Bounds on the magnetization of the Hubbard model on a chain with four-rings and four sites per cell at n = 1

Spin-½ electrons move on an infinite one-dimensional lattice with sites A, B, C and D in each cell. Each cell's bonds, with the far end's cell offset in brackets, are of two types:
  α: A–C, B–C, A–C(1), B–C(1)
  β: A–D, B–D
Coordination numbers are 3 for A and B, 4 for C, and 2 for D.

  H = −Σ_bonds t T_ij + Σ_sites (U/2) q_i²,

with T_ij = Σ_σ (c†_iσ c_jσ + h.c.) and q_i = n_i − 1. Here t = 1 and U = 4. There is n = 1 electron per site. Let m be twice the total Sᶻ per site, and e(m) the lowest energy per site at that m. How large can m be in a ground state, with and without a field term −b m?

Bounds are rounded outwards (lower ones down, upper ones up), the lines' intercepts down and trial values Φ up; a tiny safety margin can shift even round values. Percentages come from the printed numbers, and the percentage of saturation is rounded up.

Lower bounds come from Anderson's argument. In a symmetry-averaged state equivalent terms have equal means, so one cell of H − 2bSᶻ has the same mean as any cluster operator h with the same total coefficient for each type of term. That mean is at least the lowest level of h over all particle numbers. The equivalent sites are A ~ B. The coefficients are optimized on the sites A0 C0 D0 C1, and then on A0 B0 C0 D0 A1 B1 C1 D1, there with T_ij and S_i·S_j allowed on further pairs (S_i the spin at i), in 14 s a point. Sites are named by position, so B1 is site B of cell 1. Upper bounds are from matrix-product states of bond dimension up to 56. The gap between the two is given relative to the energy 0.656 that the lowest trial state gains over uncorrelated sites, filled at random so as to minimize just the on-site terms. These have energy 0.

At m = 1/4, with sites numbered from 1 as listed, the coefficients on four sites, at b = 0, round to
  h = −4(T_12 + T_14)/2 − 2 T_13 + 4 q_1² + 2(q_2² + q_4²)/2 + 2 q_3².
With 0, 1, 2, … electrons the lowest levels are about 8.00, 1.61, −2.51, −3.70, −4.351, −3.70, −2.51, 1.61, 8.00. The proved minimum gives e ≥ −4.3515/4 ≥ −1.088.

At m = 5/6, the coefficients on four sites, at b = 1.92, round to
  h = −4(T_12 + T_14)/2 − 2 T_13 + 4 q_1² + 2(q_2² + q_4²)/2 + 2 q_3² − 7.68 Sᶻ_1 − 3.84(Sᶻ_2 + Sᶻ_4)/2 − 3.84 Sᶻ_3.
The levels are about 8.00, −1.59, −5.09, −7.05, −7.680, −7.05, −5.09, −1.59, 8.00. The proved minimum gives e ≥ [−7.6801 + 1.92 × 10/3]/4 ≥ −0.321. A separate certificate, not shown, has less rounded coefficients, and its own minimum over all particle numbers gives −0.320.

The table's other lower bounds, including all those on 8 sites, come from separate certificates that are not shown. Unless stated otherwise, what follows uses the better lower bound in each row. Full polarization is m = 1. Each certificate holds at every m, as a line of slope b below e(m).
m | lower bound, 4 sites | lower bound, 8 sites | upper bound | gap | the better bound's line
0 | −1.088 | −0.702 | −0.656 | 7.0% | −0.702
1/4 | −1.088 | −0.683 | −0.636 | 7.2% | −0.718 + 0.138m
1/2 | −0.937 | −0.645 | −0.592 | 8.1% | −0.878 + 0.466m
2/3 | −0.640 | −0.512 | −0.461 | 7.8% | −1.168 + 0.983m
3/4 | −0.480 | −0.423 | −0.366 | 8.7% | −1.691 + 1.69m
5/6 | −0.320 | −0.282 | −0.253 | 4.4% | −1.691 + 1.69m
The fully polarized state is a single product state, with e(1) = 0 exactly.

Without a field, no line may lie above a trial energy at the ground state's m. Here the state with m = 0 reaches −0.656, so m ≤ (−0.656 + 0.718)/0.138 ≤ 0.45. That is 45% of saturation at most. The lattice is bipartite with equal sublattices and half filled, so by Lieb's theorem finite periodic samples of even length have singlet ground states. By convexity and spin reversal e(0) is the minimum, so full polarization costs at least 0.000 + 0.656 = 0.656 and at most 0.000 + 0.702 = 0.702 per site. To beat the state with m = 5/6, saturation needs b ≥ (0.000 + 0.253)/(1/6) ≥ 1.518.

In a field, m minimizes e − bm. A line a + sm and a trial value Φ of e − bm then require a + (s − b)m ≤ Φ.
  At b = 0.3 the state with m = 1/2 reaches −0.742, so m ≥ (−0.742 + 0.718)/(0.138 − 0.3) ≥ 0.14 and m ≤ (−0.742 + 1.168)/(0.983 − 0.3) ≤ 0.63.
  At b = 0.7 the state with m = 1/2 reaches −0.942, so m ≥ (−0.942 + 0.718)/(0.138 − 0.7) ≥ 0.39 and m ≤ (−0.942 + 1.691)/(1.69 − 0.7) ≤ 0.76.
  At b = 1 the state with m = 2/3 reaches −1.127, so m ≥ (−1.127 + 0.718)/(0.138 − 1) ≥ 0.47 and m ≤ (−1.127 + 1.691)/(1.69 − 1) ≤ 0.82.
  At b = 1.4 the state with m = 5/6 reaches −1.419, so m ≥ (−1.419 + 1.168)/(0.983 − 1.4) ≥ 0.60 and m ≤ (−1.419 + 1.691)/(1.69 − 1.4) ≤ 0.94.

Convexity also brackets the field that holds a given m between chords (lower limits under 0.01 are left out):
  m = 1/4: b ≤ (−0.592 + 0.683)/0.25 ≤ 0.37
  m = 1/2: b ≥ (−0.645 + 0.656)/0.5 ≥ 0.02 and b ≤ (−0.461 + 0.645)/(1/6) ≤ 1.11
  m = 2/3: b ≥ (−0.512 + 0.592)/(1/6) ≥ 0.48 and b ≤ (0.000 + 0.512)/(1/3) ≤ 1.54
  m = 3/4: b ≥ (−0.423 + 0.592)/0.25 ≥ 0.67 and b ≤ (0.000 + 0.423)/0.25 ≤ 1.70
  m = 5/6: b ≥ (−0.282 + 0.461)/(1/6) ≥ 1.07 and b ≤ (0.000 + 0.282)/(1/6) ≤ 1.70